Weighted clusters for a Kitaev-type model in a field on a planar tiling (4.7²; 7³), K = (1, 1, 1, 1, 1), h = 0.4

Spins 1/2 with Pauli matrices σ = (X, Y, Z) sit on an infinite planar tiling with the polygons (4.7²; 7³) around its vertices. Its 2D cell has twelve sites (A1 to A4, B1 to B4, C1 to C4), and B3(0,1) is B3 shifted by (0,1) cells. Each cell's 18 bonds form five symmetry classes:
class 1, K₁ = 1: x-bonds A1–B1, A4–B3(0,1); y-bonds A2–B2, A3–B4 (making dimers)
class 2, K₂ = 1: x-bonds B2–C4(1,−1), B4–C2(−1,0); y-bonds B1–C3, B3–C1 (making dimers)
class 3, K₃ = 1: z-bonds A1–C1, A2–C2, A3–C4, A4–C3 (making dimers)
class 4, K₄ = 1: x-bonds A2–C1, A3–C3; y-bonds A1–C2, A4–C4 (making dimers)
class 5, K₅ = 1: z-bonds B1–B2(0,1), B3–B4 (making dimers)
H = Σ K σᵞᵢσᵞⱼ − h Σ (Xᵢ + Yᵢ + Zᵢ) counts each bond once, with h = 0.4. Here γ is the bond's own axis. Bound the ground-state energy per site, e.

Bounds are rounded outwards (lower ones down, upper ones up), and the levels in the term-by-term sum down. Unless stated otherwise, gaps and percentages come from the printed numbers.

Let k₁, k₂, k₃, k₄, k₅ be the means of ⟨σᵞσᵞ⟩ over each class and m(A), m(B), m(C) those of ⟨X + Y + Z⟩ over each letter's sites. Then e = (1/3)k₁ + (1/3)k₂ + (1/3)k₃ + (1/3)k₄ + (1/6)k₅ − (2/15)m(A) − (2/15)m(B) − (2/15)m(C). A symmetry that permutes the bonds' axes permutes X, Y and Z with them, by a rotation that includes time reversal if the permutation is odd. One bond is diagonal in Bell states, with levels −1, −1, 1, 1. X + Y + Z is ±√3. Term by term, e ≥ −(3/2) × 1 − 0.6929 = −2.1929.

Any state bounds e from above. These repeat a unit along the given cell vectors, perhaps with commuting or disjoint gates on top, so that interval arithmetic can evaluate them on the infinite lattice.
optimized unit | repeated by | e ≤
twelve unentangled spins | (1,0) (0,1) | −0.62 + 10⁻⁶
twelve spins with 18 commuting gates exp(−iθSᶻSᶻ), one a bond, in local axes | (1,0) (0,1) | −0.7928
two 12-site clusters | (1,1) (1,−1) | −0.8259
two 12-site clusters joined by five 4-site gates | (1,1) (1,−1) | −0.8496

For Anderson's cluster bound, spread one cell's total couplings, 4 for k₁, 4 for k₂, 4 for k₃, 4 for k₄, 2 for k₅, −1.6 for m(A), −1.6 for m(B) and −1.6 for m(C), over the matching terms in a cluster, to make an operator W. Averaged over its symmetry copies, ⟨W⟩ = 12e in the ground state, so e ≥ λ/12 for its lowest eigenvalue λ. The weights can be tuned, and other terms added with weights that cancel over equivalent places, since neither changes that average. These are three of 16 clusters tried with tuned weights, each the best trade-off of bound and simplicity in its size range, except II, picked as a weaker contrast:
I, C1 with its three neighbours and four further sites: C1, A1, A2, B3, C2, B1, A4(0,−1), B4
II, a class-4 bond with its four neighbours and two further sites: A2, C1, A1, C2, B3, B2, A4(0,−1), B1(0,−1)
III, a 7-site ring with three of its seven neighbours: A1, B1, C3, A3, B4, B3, C1, C2, A2, A4(0,−1)

The table has certified lower bounds on e, with the number of free weights in brackets. The gap is from a row's best bound to the best trial state's energy, relative to that energy's magnitude, 0.8496.
cluster | sites | bonds by class | equal weights | tuned weights | added one- and two-site terms | gap | seconds
I | 8 | 2+1+2+2+1 | −1.0975 | −1.0520 (8) | −0.9255 (56) | 8.9% | 3
II | 8 | 2+1+2+2+1 | −1.1146 | −1.0791 (8) | −0.9702 (65) | 14% | 3
III | 10 | 3+2+2+3+1 | −1.0590 | −1.0204 (13) | not run | 20% | 5
On I, tuned weights close 18% of the gap from −1.0975 and added one- and two-site terms 51%.

Number the sites of I from 1 to 8. Each row's terms share its weight evenly.
for | terms | equal weight | mean in a ground state of that W | tuned weight
k₁ | 2–6 | 2 | −0.664 | 1.9
k₁ | 4–7 | 2 | −0.455 | 2.1
k₂ | 1–4 | 4 | −0.716 | 4
k₃ | 1–2 | 2 | −0.306 | 2.81
k₃ | 3–5 | 2 | −0.587 | 1.19
k₄ | 1–3 | 2 | −0.394 | 2
k₄ | 2–5 | 2 | −0.519 | 2
k₅ | 4–8 | 2 | −0.455 | 2
m(A) | 2 | −8/15 | 0.147 | −0.73
m(A) | 3 | −8/15 | 0.500 | −0.54
m(A) | 7 | −8/15 | 1.476 | −0.33
m(B) | 4 | −8/15 | −0.931 | −0.78
m(B) | 6 | −8/15 | 0.785 | −0.49
m(B) | 8 | −8/15 | 1.476 | −0.33
m(C) | 1 | −0.8 | 0.941 | −0.96
m(C) | 5 | −0.8 | 1.190 | −0.64
Equal weights let m(B) be −0.931 on site 4 but 1.476 on the equivalent site 8. Tuning gives these two terms the weights −0.78 and −0.33, and both means become 0.633 in a mixture of the tuned W's lowest states. With these rounded weights, interval Cholesky factorization proves W ≥ −12.6234, so e ≥ −1.0520.

That optimum still tells apart operators that the lattice makes equivalent. Added terms equalize the sets (a), (b) and (c) in turn, each the best of up to four tried, using five of the 48 further free weights.
set | added terms | mean just before its turn | weight
(a) | X₂ | 0.566 | 0.774
(a) | Y₃ | 0.600 | 0.406
(a) | X₇ | −0.483 | −1.18
(b) | Z₄ | 0.546 | 0.613
(b) | Z₆ | 0.471 | 0.041
(b) | Z₈ | −0.607 | −0.654
(c) | Y₁ | −0.092 | −0.563
(c) | X₅ | 0.616 | 0.563
The 16 earlier weights are now 1.381, 2.619, 4, 2.992, 1.008, 2.2, 1.8, 2, −0.89, −0.71, 0, −1.543, −0.057, 0, −0.965, −0.635. With this rounding, W ≥ −11.4228, so e ≥ −0.9519, a gain of 0.1001. With unrounded weights, the three steps bring 45%, 36% and 19% of the gain. The table's −0.9255 comes from a separate certificate, with all 56 free weights tuned to seven decimals.

The best lower bound is the table's entry for I with added one- and two-site terms, whose certificate isn't printed. So −0.9255 ≤ e ≤ −0.8496, which is 0.2296 to 0.3055 below the unentangled state's −0.62. Diagonalizing 12 sites with periods (1,0) (0,1) gives an uncertified −0.8718.
uncertified mean | optimum of cluster I | best trial state | difference × coefficient in e
k₁ | −0.5134 | −0.3606 | 0.0509
k₂ | −0.4999 | −0.3609 | 0.0463
k₃ | −0.4702 | −0.5439 | −0.0246
k₄ | −0.5751 | −0.5512 | 0.0080
k₅ | −0.5193 | −0.4997 | 0.0033
m(A) | 0.3606 | 0.2398 | 0.0161
m(B) | 0.4182 | 0.7422 | −0.0432
m(C) | 0.3669 | 0.2245 | 0.0190
The last column adds up to 0.0758, which differs from cluster I's gap of 0.0759 owing to rounding.

Retuning cluster I, without added terms, at other values of h gives these bounds, beside some of its uncertified means:
h | e ≥ | m(A) | m(B) | m(C)
0 | −0.8528 | 0.003 | 0.20 | −0.07
0.2 | −0.9307 | 0.25 | 0.55 | 0.72
0.6 | −1.2138 | 0.82 | 0.76 | 1.16
0.8 | −1.4157 | 1.07 | 0.94 | 1.29
1.2 | −1.9158 | 1.38 | 1.28 | 1.47
Used as a trial state at another h, the original ground state has energy e + (−(1/3)m(A) − (1/3)m(B) − (1/3)m(C))(h − 0.4), which can't be below that row's bound. Since e ≤ −0.8496, h = 1.2 gives (1/3)m(A) + (1/3)m(B) + (1/3)m(C) ≤ (−1.9158 + 0.8496)/(−0.8) ≤ 1.333 and h = 0 gives (1/3)m(A) + (1/3)m(B) + (1/3)m(C) ≥ (−0.8528 + 0.8496)/0.4 ≥ −0.008.